Choosing moments to bound the energy of a seven-site cluster with nine bonds in the Hubbard model

The seven sites have one orbital each, and the nine bonds are 1–2–3–4–5, 1–5, 1–6, 1–7, 3–7 and 4–6. The Hamiltonian is H = −t Σ hᵢⱼ + U Σ nᵢ↑nᵢ↓, where hᵢⱼ = Σσ (c†ᵢσ cⱼσ + h.c.) hops along a bond. Here t = −1 and U = 4, so energies are in units of |t|.

E₀ is the lowest energy of this finite lattice model with seven electrons. Which of 10 families of constraints raise a lower bound on it most cheaply?

Bounds are rounded outwards (lower ones down, upper ones up), and in the table of candidates, shares between 1.5% and 2% are rounded down. Unless stated otherwise, gaps and percentages come from the printed numbers.

The one-electron levels are −2.323, −2, 0 (twice), 0.642, 1 and 2.681, so seven free electrons leave an open shell, with three in the two orbitals at 0, at a total of −8.65. With the interaction, the best determinant found gives E₀ ≤ −3.5358, and a Lanczos vector of spin 1/2 over 1225 determinants gives E₀ ≤ −4.1152. Their difference, 0.5794, serves as the correlation energy.

A ground state chosen with total Sᶻ = ½ makes the matrix ⟨A†B⟩ positive semidefinite for A, B in any list of operators, and has ⟨A†(Σnᵢ − 7)⟩ = ⟨A†(Sᶻ − ½)⟩ = 0, so the least ⟨H⟩ under these conditions is a lower bound. The first list has 1, cᵢσ, nᵢ, nᵢ↑nᵢ↓, cᵢ↑cᵢ↓, the spins Sᵢ and their adjoints. Averaging over the eight permutations of the sites that preserve H leaves 91 unknown moments, and the bound is −8.2808. No state has the optimal moments found. They make site 1 empty, single and double with probabilities p₀ = 0.000, p₁ = 1.000 and p₂ = 0.000, for which Cauchy–Schwarz limits √(⟨h₁₂⟩² + ⟨h₁₅⟩² + ⟨h₁₆⟩² + ⟨h₁₇⟩²) to √(8p₁)(√p₀ + √p₂) = 0.00, yet they have √(0.854² + 0.854² + 0.854² + 0.854²) = 1.71.

At site 3 the equations of motion are
  [c₃↑, H] = c₂↑ + c₄↑ + c₇↑ + 4n₃↓c₃↑,
  [n₃↓c₃↑, H] = 4n₃↓c₃↑ + (n₃↓c₂↑ − S⁻₃c₂↓ + c†₂↓c₃↑c₃↓) + (n₃↓c₄↑ − S⁻₃c₄↓ + c†₄↓c₃↑c₃↓) + (n₃↓c₇↑ − S⁻₃c₇↓ + c†₇↓c₃↑c₃↓).
They suggest some of these 10 candidates, each taken together with adjoints, spin-rotated images and i ↔ j:
- Hubbard operators: nᵢ↓cᵢ↑ on the 7 sites
- hops: Σσ c†ᵢσ cⱼσ on the 9 bonds
- spin-flip hops: c†ᵢ↑cⱼ↓ on the 9 bonds
- spin-dressed electrons: Sᶻᵢcⱼ↑ + S⁻ᵢcⱼ↓ on the 9 bonds
- charge-dressed electrons: nᵢcⱼ↑ on the 9 bonds
- spin-dressed Hubbard operators: Sᶻᵢ(nⱼ↓ − ½)cⱼ↑ + S⁻ᵢ(nⱼ↑ − ½)cⱼ↓ on the 9 bonds
- distant spin dressings: Sᶻᵢcₖ↑ + S⁻ᵢcₖ↓ on the 12 pairs i, k two bonds apart
- three-site operators: the spin-½ parts of c†cc, one factor per site, on the 16 connected triples
- three-site density matrices: ρ ⪰ 0 on the 16 connected triples
- stationarity conditions: ⟨[H, A†B]⟩ = 0, true of any eigenstate, for A and B of the form cᵢ↑ or nᵢ↓cᵢ↑

Each round tries every candidate left. The table gives the share of the remaining gap that it closes, and in brackets the moments that it adds. Of those that close at least 2% and a third of the round's largest share, the best per added moment is kept. A row ends when its family is kept. We stop after six rounds. Figures for sets whose bounds aren't printed use unrounded values.

candidate | round 1 | round 2 | round 3 | round 4 | round 5 | round 6
Hubbard operators | 76% (36)
hops | 38% (58) | 0% (48) | 1% (41) | 1% (28) | 1% (28) | 1% (11)
spin-flip hops | 0% (103) | 0% (93) | 7% (79) | <0.1% (64) | <0.1% (64) | 0% (28)
spin-dressed electrons | 0% (123) | 58% (145)
charge-dressed electrons | 50% (114) | 10% (136) | 4% (202) | 5% (258) | 5% (335) | 8% (231)
spin-dressed Hubbard operators | 0% (142) | 12% (145) | 13% (189) | 22% (266)
distant spin dressings | 0% (165) | 42% (185) | 72% (285)
three-site operators | 0% (986) | 9% (1142) | 45% (1363) | 35% (1586) | 35% (1905) | 38% (1735)
three-site density matrices | 62% (654) | 39% (618) | 45% (523) | 13% (474) | 22% (391)
stationarity conditions | 0% (38) | <0.1% (29) | 1% (29) | 1.7% (29) | 1% (29) | 3% (14)

round | added | moments | largest block | seconds for the kept set | E₀ ≥ | gap/correlation energy
1 | Hubbard operators | 127 | 8 | 0.07 | −5.1027 | 170%
2 | spin-dressed electrons | 272 | 11 | 0.2 | −4.5316 | 72%
3 | distant spin dressings | 557 | 18 | 0.6 | −4.2337 | 20%
4 | spin-dressed Hubbard operators | 823 | 23 | 1.3 | −4.2081 | 16%
5 | three-site density matrices | 1214 | 23 | 2.5 | −4.1873 | 12%
6 | three-site operators | 2949 | 47 | 32 | −4.1598 | 7.7%

The spin-dressed electrons work together with the Hubbard operators: they raise the bound by under 0.001 in round 1, but by 0.5711 in round 2. Once the Hubbard operators are in, the gain from three-site density matrices falls from 2.566 to 0.387. Leaving one family out of the final set multiplies its gap by 9.8 (Hubbard operators), 4.4 (spin-dressed electrons), 3.5 (distant spin dressings), 1.47 (spin-dressed Hubbard operators), 1.35 (three-site density matrices) and 1.62 (three-site operators).

Here are some uncertified moments of the optima found, beside the symmetry-averaged trial state's. Spin correlations are left out where the energy needn't fix them yet.

moment | round 1 | round 2 | round 6 | trial state
⟨n₁⟩ | 0.992 | 0.996 | 1.017 | 1.022
⟨n₂⟩ | 1.007 | 1.005 | 0.991 | 0.989
⟨n₃⟩ | 0.990 | 0.991 | 1.009 | 1.011
⟨n₁↑n₁↓⟩ | 0.111 | 0.112 | 0.117 | 0.118
⟨n₂↑n₂↓⟩ | 0.065 | 0.075 | 0.070 | 0.068
⟨n₃↑n₃↓⟩ | 0.095 | 0.101 | 0.104 | 0.104
⟨h₁₂⟩ | −0.774 | −0.722 | −0.667 | −0.652
⟨h₂₃⟩ | −0.847 | −0.825 | −0.854 | −0.871
⟨h₃₄⟩ | −0.866 | −0.794 | −0.494 | −0.423
⟨S₁·S₂⟩ | – | −0.273 | −0.242 | −0.245
⟨S₂·S₃⟩ | – | −0.326 | −0.349 | −0.368
⟨S₃·S₄⟩ | – | −0.193 | −0.043 | −0.009

With the multipliers checked in interval arithmetic, the families kept give −4.1598 ≤ E₀ ≤ −4.1152. For other values of U, here is the bracket with the first list and Hubbard operators, and the share of it that one more family closes.

U | −8 | −2 | 1 | 2 | 8 | 16
E₀ ≤ | −28.106 | −12.582 | −6.996 | −5.638 | −2.517 | −1.357
E₀ ≥ | −29.675 | −13.173 | −7.308 | −6.433 | −3.439 | −1.961
hops | 0% | 0% | 0% | 0% | 0% | 0%
spin-flip hops | 0% | 0% | 0% | 0% | 0% | 0%
spin-dressed electrons | 8% | 11% | 48% | 47% | 66% | 73%
charge-dressed electrons | 27% | 20% | 14% | 9% | 10% | 7%
spin-dressed Hubbard operators | 2% | 2% | 2% | 4% | 36% | 65%
distant spin dressings | 15% | 30% | 63% | 48% | 29% | 13%
three-site operators | 7% | 21% | 16% | 9% | 6% | 3%
three-site density matrices | 48% | 44% | 44% | 38% | 40% | 41%
stationarity conditions | 1% | 1% | 0.3% | <0.1% | 0.1% | 0.2%